Where Temple's bound loses for ¹A₁, ³A₁ and ³B₂ in BH₂⁵⁺ (isosceles triangle with apex angle 120°, R = 1 bohr)

Two electrons move in the continuum around fixed nuclei: H(1) and H(2) are each a distance R from B, at an angle of 120°, where R = 1. In atomic units Ĥ = h₁ + h₂ + 1/r₁₂, with h = −∇²/2 − 1/r_H(1) − 5/r_B − 1/r_H(2). Energies omit the nuclear repulsion, 2·5/1 + 1/1.732 ≈ 10.577. The point group is C2v, with H(1) at (0, 0.87, −0.36), B at (0, 0, 0.14) and H(2) at (0, −0.87, −0.36). In each of the sectors ¹A₁ (totally symmetric), ³A₁ and ³B₂ (transforming like y), the levels are E₀ ≤ E₁ ≤ …, with each multiplet counted once. How is a trial function's residual spread over kinetic energy, and what does weighting it gain?

Bounds are rounded outwards (lower ones and ρ down, upper ones up), and gaps and percentages come from the printed numbers. Gaps, w and w·m are rounded up, and shares of ‖r‖² down.

Certified lower bounds on the levels of h include −14.506 (1a₁), −5.360 (1b₂), −5.316 (2a₁), −4.534 (3a₁), −2.830 (2b₂), −2.821 (4a₁) and −2.474 (3b₂). Their sums bound the levels of Ĥ, as the repulsion is positive. Bazley's projection, 1/r₁₂ ≥ (Q r₁₂ Q)⁻¹ with Q spanned by the pairs of 27 orbitals, restores part of it:

sector | some low configurations without repulsion | Bazley's E₀ ≥ | Bazley's E₁ ≥
¹A₁ | (1a₁)² −29.012, 1a₁ 2a₁ −19.822, 1a₁ 3a₁ −19.040 | −26.273 | −18.611
³A₁ | 1a₁ 2a₁ −19.822, 1a₁ 3a₁ −19.040, 1a₁ 4a₁ −17.327 | −18.768 | −17.990
³B₂ | 1a₁ 1b₂ −19.866, 1a₁ 2b₂ −17.336, 1a₁ 3b₂ −16.980 | −18.745 | −16.607

For a normalized ψ of K symmetrized correlated Gaussians, λ = ⟨Ĥ⟩ is an upper bound and r = (Ĥ − λ)ψ is the residual. If λ < ρ ≤ E₁, then (Ĥ − E₀)(Ĥ − ρ) ≥ 0, which gives Temple's E₀ ≥ λ − ‖r‖²/(ρ − λ). Even with half its kinetic energy, h is certified to stay above −29. So with T the electrons' kinetic energy and any s > 0, Ĥ + c ≥ (T + s)/2 for c = 58 + s/2. Dividing the product by Ĥ + c discounts the residual's short wavelengths, and gives the weighted bound E₀ ≥ λ − μ(ρ + c)/(ρ − λ) for a certified μ ≥ 2⟨r|(T + s)⁻¹|r⟩. Both norms are rounded up far enough to cover the rounding of λ.

Both norms come from m(t) = ⟨r|exp(−tT)|r⟩, in which kinetic energies above about 1/t are damped: ‖r‖² = m(0), and μ must be at least 2∫exp(−st)m(t)dt over t > 0. That integrand is convex, so trapezoids overestimate it, and any μ ≥ Σ w·m will do. The weight w is exp(−st) times the lengths of the intervals beside t, with 2/s for the unbounded one. Each sector's first table has m for several bases, and that sum for the largest, all rounded up. Its second compares some smaller bases' gaps with their error, estimated by the height δ of their λ above the best one.

¹A₁ has ρ = −18.611, s = 20 and c = 68:

t | m, K = 8 | m, K = 32 | m, K = 128 | w | w·m
0 | 97.5 | 13.9 | 2.78 | 5.00×10⁻⁸ | 1.39×10⁻⁷
5×10⁻⁸ | not computed | not computed | 0.544 | 2.00×10⁻⁷ | 1.09×10⁻⁷
2×10⁻⁷ | not computed | not computed | 0.120 | 9.50×10⁻⁷ | 1.14×10⁻⁷
1×10⁻⁶ | not computed | 3.45 | 0.0186 | 4.80×10⁻⁶ | 8.93×10⁻⁸
5×10⁻⁶ | not computed | 0.906 | 0.00441 | 1.90×10⁻⁵ | 8.38×10⁻⁸
2×10⁻⁵ | 44.0 | 0.345 | 0.00172 | 9.50×10⁻⁵ | 1.64×10⁻⁷
0.0001 | 15.1 | 0.114 | 0.000665 | 0.000480 | 3.20×10⁻⁷
0.0005 | 3.21 | 0.0311 | 0.000213 | 0.00189 | 4.03×10⁻⁷
0.002 | 0.879 | 0.00835 | 5.62×10⁻⁵ | 0.00913 | 5.14×10⁻⁷
0.01 | 0.151 | 0.00167 | 7.25×10⁻⁶ | 0.0393 | 2.85×10⁻⁷
0.05 | 0.0281 | 0.000218 | 5.91×10⁻⁷ | 0.0516 | 3.05×10⁻⁸

The sum is at most 2.26×10⁻⁶. With μ = 2.26×10⁻⁶ and λ = −26.0420783 the gap is 2.26×10⁻⁶·49.389/7.4310783 ≤ 0.0000151, against Temple's 2.78/7.4310783 ≤ 0.375. So E₀ ∈ [−26.0420934, −26.0420783].

K | λ | δ | ‖r‖² | μ | Temple gap/δ | weighted gap/δ
2 | −25.514 | 0.528 | 299 | 1.10 | 82 | 15
4 | −25.922 | 0.120 | 187 | 0.262 | 213 | 15
8 | −26.027 | 0.0151 | 97.5 | 0.0350 | 871 | 15
16 | −26.0403 | 0.00178 | 43.5 | 0.00434 | 3289 | 16
32 | −26.04193 | 0.000148 | 13.9 | 0.000348 | 12639 | 16

³A₁ has ρ = −17.99, s = 20 and c = 68:

t | m, K = 16 | m, K = 64 | m, K = 256 | w | w·m
0 | 44.8 | 8.17 | 2.21 | 2.00×10⁻⁷ | 4.42×10⁻⁷
2×10⁻⁷ | not computed | not computed | 0.192 | 1.00×10⁻⁶ | 1.92×10⁻⁷
1×10⁻⁶ | not computed | not computed | 0.0312 | 4.80×10⁻⁶ | 1.50×10⁻⁷
5×10⁻⁶ | not computed | 0.640 | 0.00955 | 1.90×10⁻⁵ | 1.82×10⁻⁷
2×10⁻⁵ | 15.2 | 0.277 | 0.00404 | 9.50×10⁻⁵ | 3.84×10⁻⁷
0.0001 | 4.94 | 0.0895 | 0.00158 | 0.000480 | 7.59×10⁻⁷
0.0005 | 1.61 | 0.0227 | 0.000569 | 0.00189 | 1.08×10⁻⁶
0.002 | 0.591 | 0.00764 | 0.000185 | 0.00913 | 1.69×10⁻⁶
0.01 | 0.153 | 0.00177 | 3.84×10⁻⁵ | 0.0393 | 1.51×10⁻⁶
0.05 | 0.0205 | 0.000279 | 4.37×10⁻⁶ | 0.0516 | 2.26×10⁻⁷

The sum is at most 6.62×10⁻⁶. With μ = 6.62×10⁻⁶ and λ = −18.754050 the gap is 6.62×10⁻⁶·50.01/0.764050 ≤ 0.000434, against Temple's 2.21/0.764050 ≤ 2.90. So E₀ ∈ [−18.754484, −18.754050].

K | λ | δ | ‖r‖² | μ | Temple gap/δ | weighted gap/δ
2 | −18.217 | 0.537 | 195 | 0.818 | 1600 | 336
4 | −18.539 | 0.215 | 91.0 | 0.135 | 771 | 57
8 | −18.688 | 0.0661 | 99.7 | 0.109 | 2161 | 118
16 | −18.741 | 0.0131 | 44.8 | 0.0203 | 4554 | 103

³B₂ has ρ = −16.607, s = 20 and c = 68:

t | m, K = 8 | m, K = 32 | m, K = 128 | w | w·m
0 | 63.4 | 16.1 | 2.64 | 2.00×10⁻⁷ | 5.28×10⁻⁷
2×10⁻⁷ | not computed | not computed | 0.375 | 1.00×10⁻⁶ | 3.75×10⁻⁷
1×10⁻⁶ | not computed | not computed | 0.0746 | 4.80×10⁻⁶ | 3.59×10⁻⁷
5×10⁻⁶ | not computed | 3.69 | 0.0237 | 1.90×10⁻⁵ | 4.51×10⁻⁷
2×10⁻⁵ | not computed | 1.31 | 0.00947 | 9.50×10⁻⁵ | 9.00×10⁻⁷
0.0001 | 13.3 | 0.458 | 0.00356 | 0.000480 | 1.71×10⁻⁶
0.0005 | 3.62 | 0.111 | 0.00121 | 0.00189 | 2.29×10⁻⁶
0.002 | 1.67 | 0.0352 | 0.000447 | 0.00913 | 4.09×10⁻⁶
0.01 | 0.492 | 0.00803 | 0.000107 | 0.0393 | 4.21×10⁻⁶
0.05 | 0.0722 | 0.00139 | 1.31×10⁻⁵ | 0.0516 | 6.76×10⁻⁷

The sum is at most 1.56×10⁻⁵. With μ = 1.56×10⁻⁵ and λ = −18.729321 the gap is 1.56×10⁻⁵·51.393/2.122321 ≤ 0.000378, against Temple's 2.64/2.122321 ≤ 1.25. So E₀ ∈ [−18.729699, −18.729321].

K | λ | δ | ‖r‖² | μ | Temple gap/δ | weighted gap/δ
1 | −16.737 | 1.99 | 177 | 2.82 | 684 | 560
2 | −18.227 | 0.502 | 177 | 0.811 | 218 | 51
4 | −18.571 | 0.158 | 126 | 0.242 | 406 | 40
8 | −18.694 | 0.0353 | 63.4 | 0.0580 | 861 | 40

At most 2.72 m(t) of ‖r‖² can lie at kinetic energies T < 1/t, so the rest lies higher. That share is shown for the largest basis, using a lower bound on its ‖r‖². The table also gives the factors by which the error and the two norms fall as K grows, and the enclosure's width relative to the ionization energy (the ion's ground energy, from a separate trial function, less this level's upper bound: −14.504 + 26.042 = 11.538 for ¹A₁, −14.504 + 18.754 = 4.250 for ³A₁, −14.504 + 18.729 = 4.225 for ³B₂).

sector | share of ‖r‖² | K | δ falls by | μ by | ‖r‖² by | width | seconds for the largest basis
¹A₁ | 1 − 2.72·0.120/2.77 ≥ 88% at T > 5000000 | 8 → 32 | 102 | 101 | 7.0 | 0.00013% | 8.8
³A₁ | 1 − 2.72·0.192/2.19 ≥ 76% at T > 5000000 | 4 → 16 | 16 | 6.7 | 2.0 | 0.010% | 33
³B₂ | 1 − 2.72·0.0746/2.63 ≥ 92% at T > 1000000 | 2 → 8 | 14 | 14 | 2.8 | 0.0089% | 9.3